The one-dimensional soft-Coulomb model of He–H–H

Four electrons on a continuous line repel by w(r) = 1/√(r² + 1), in atomic units. Fixed nuclei of charges 2, 1 and 1 at x = −3, 0 and 3 attract each with v(x) = −2/√((x + 3)² + 1) − 1/√(x² + 1) − 1/√((x − 3)² + 1). E is the lowest triplet. Nuclear repulsion is not included.

Bounds, including those on v, orbital energies and Onsager's cost, are rounded outwards (lower ones down, upper ones up). Gaps and the percentage recovered come from the printed numbers.

Cutting the line at ±15 with Neumann conditions can only lower E, and v ≥ −0.289 outside. With one, two, three or four electrons out there, their repulsion dropped and the rest bounded as below, the energy is at least −4.382 − 0.289 = −4.671, −3.421 − 2 × 0.289 = −3.999, −2.019 − 3 × 0.289 = −2.886 or −4 × 0.289 = −1.156. So a lower bound for |x| < 15 holds on the whole line, up to −4.671.

At the nuclei, v(−3) = −2 − 1/√10 − 1/√37 = −2.481, v(0) = −2/√10 − 1 − 1/√10 = −1.949 and v(3) = −2/√37 − 1/√10 − 1 = −1.645. Inside the cuts, orbitals 1 to 6 have energies of at least −2.019, −1.637, −1.345, −1.089, −0.805, −0.615. Dropping w gives E ≥ −2 × 2.019 − 1.637 − 1.345 = −7.020.

Onsager: w is positive definite, so the four electrons with countercharges 1.5, 0.9 and 0.7 at −3, 0 and 3 have energy ≥ 0, self-terms included. In place of their repulsion, v becomes −0.5/√((x + 3)² + 1) − 0.1/√(x² + 1) − 0.3/√((x − 3)² + 1), at a cost of ½(4 + 1.5² + 0.9² + 0.7²)w(0) + 1.98w(3) + 1.05w(6) ≤ 4.574. The new levels inside the cuts give E ≥ −2 × 0.392 − 0.278 − 0.148 − 4.574 = −5.784, recovering 56% of w's effect (about 2.22).

A preliminary trial state gives E ≤ −4.78. Bazley's inequality w ≥ P[P(w + c)⁻¹P]⁻¹P − c holds for any projection P and shift c > 0. If P keeps the orbital products with energy under the cutoff −4.78 + 6c, all others stay at or above −4.78, and a finite matrix gives the bound. Projected singly, the pairs in the orbitals (1,1,2,3), even or odd under exchange, would trade means for harmonic means:
pair | number | ⟨w⟩ | 1/⟨1/(w + 0.05)⟩ − 0.05
(1,1) even | 1 | 0.712 | 0.631
(1,2) odd | 1.5 | 0.434 − 0.077 ≈ 0.357 | 0.313
(1,2) even | 0.5 | 0.434 + 0.077 ≈ 0.511 | 0.395
(1,3) odd | 1.5 | 0.336 − 0.040 ≈ 0.296 | 0.241
(1,3) even | 0.5 | 0.336 + 0.040 ≈ 0.376 | 0.257
(2,3) odd | 1 | 0.429 − 0.099 ≈ 0.330 | 0.272
First order is about −7.020 + 0.712 + 1.5 × 0.357 + 0.5 × 0.511 + 1.5 × 0.296 + 0.5 × 0.376 + 0.330 ≈ −4.555. The cutoff −4.48 keeps 306 triplets and gives −4.810. The best trial state's main configurations in the first eight orbitals have these uncertified weights.
orbitals | energy | in that matrix's lowest state | in the best trial state
(1,1,2,3) | −2 × 2.019 − 1.637 − 1.345 = −7.020 | 0.6457 | 0.6417
(1,1,2,4) | −2 × 2.019 − 1.637 − 1.089 = −6.764 | 0.1770 | 0.1752
(1,1,2,5) | −2 × 2.019 − 1.637 − 0.805 = −6.480 | 0.0816 | 0.0826
(1,2,3,4) | −2.019 − 1.637 − 1.345 − 1.089 = −6.090 | 0.0380 | 0.0397
(1,1,3,5) | −2 × 2.019 − 1.345 − 0.805 = −6.188 | 0.0130 | 0.0137
(1,1,2,6) | −2 × 2.019 − 1.637 − 0.615 = −6.290 | 0.0083 | 0.0081
(1,2,2,3) | −2.019 − 2 × 1.637 − 1.345 = −6.638 | 0.0073 | 0.0062
all others | – | 0.0291 | 0.0328

Rayleigh–Ritz with walls at ±15 gives upper bounds, and gaps are relative to w's effect, 2.22.
c | cutoff | Neumann states | lower | upper | gap | time
0.05 | −4.48 | 306 | −4.810 | −4.794 | 0.72% | 0.13 s
0.2 | −3.58 | 1073 | −4.8013 | −4.7959 | 0.24% | 0.69 s
With fewer states, Neumann cuts at ±5 give −4.934 inside but only −5.885 outside, and walls there give −4.608. Neumann cuts at ±9 give −4.804 inside but only −4.904 outside, and walls there give −4.795. Altogether −4.8013 ≤ E ≤ −4.7959.

Moving the three nuclei gives:
spacings | nuclear repulsion | that plus E
2, 2 | 3w(2) + 2w(4) = 1.8267 | [−3.4242, −3.4162]
2.5, 2.5 | 3w(2.5) + 2w(5) = 1.5064 | [−3.490, −3.479]
3, 3 | 3w(3) + 2w(6) = 1.27748 | [−3.5239, −3.5184]
3.5, 3.5 | 3w(3.5) + 2w(7) = 1.1070 | [−3.552, −3.540]
4.5, 4.5 | 3w(4.5) + 2w(9) = 0.8717 | [−3.574, −3.562]
The total falls at each step outwards.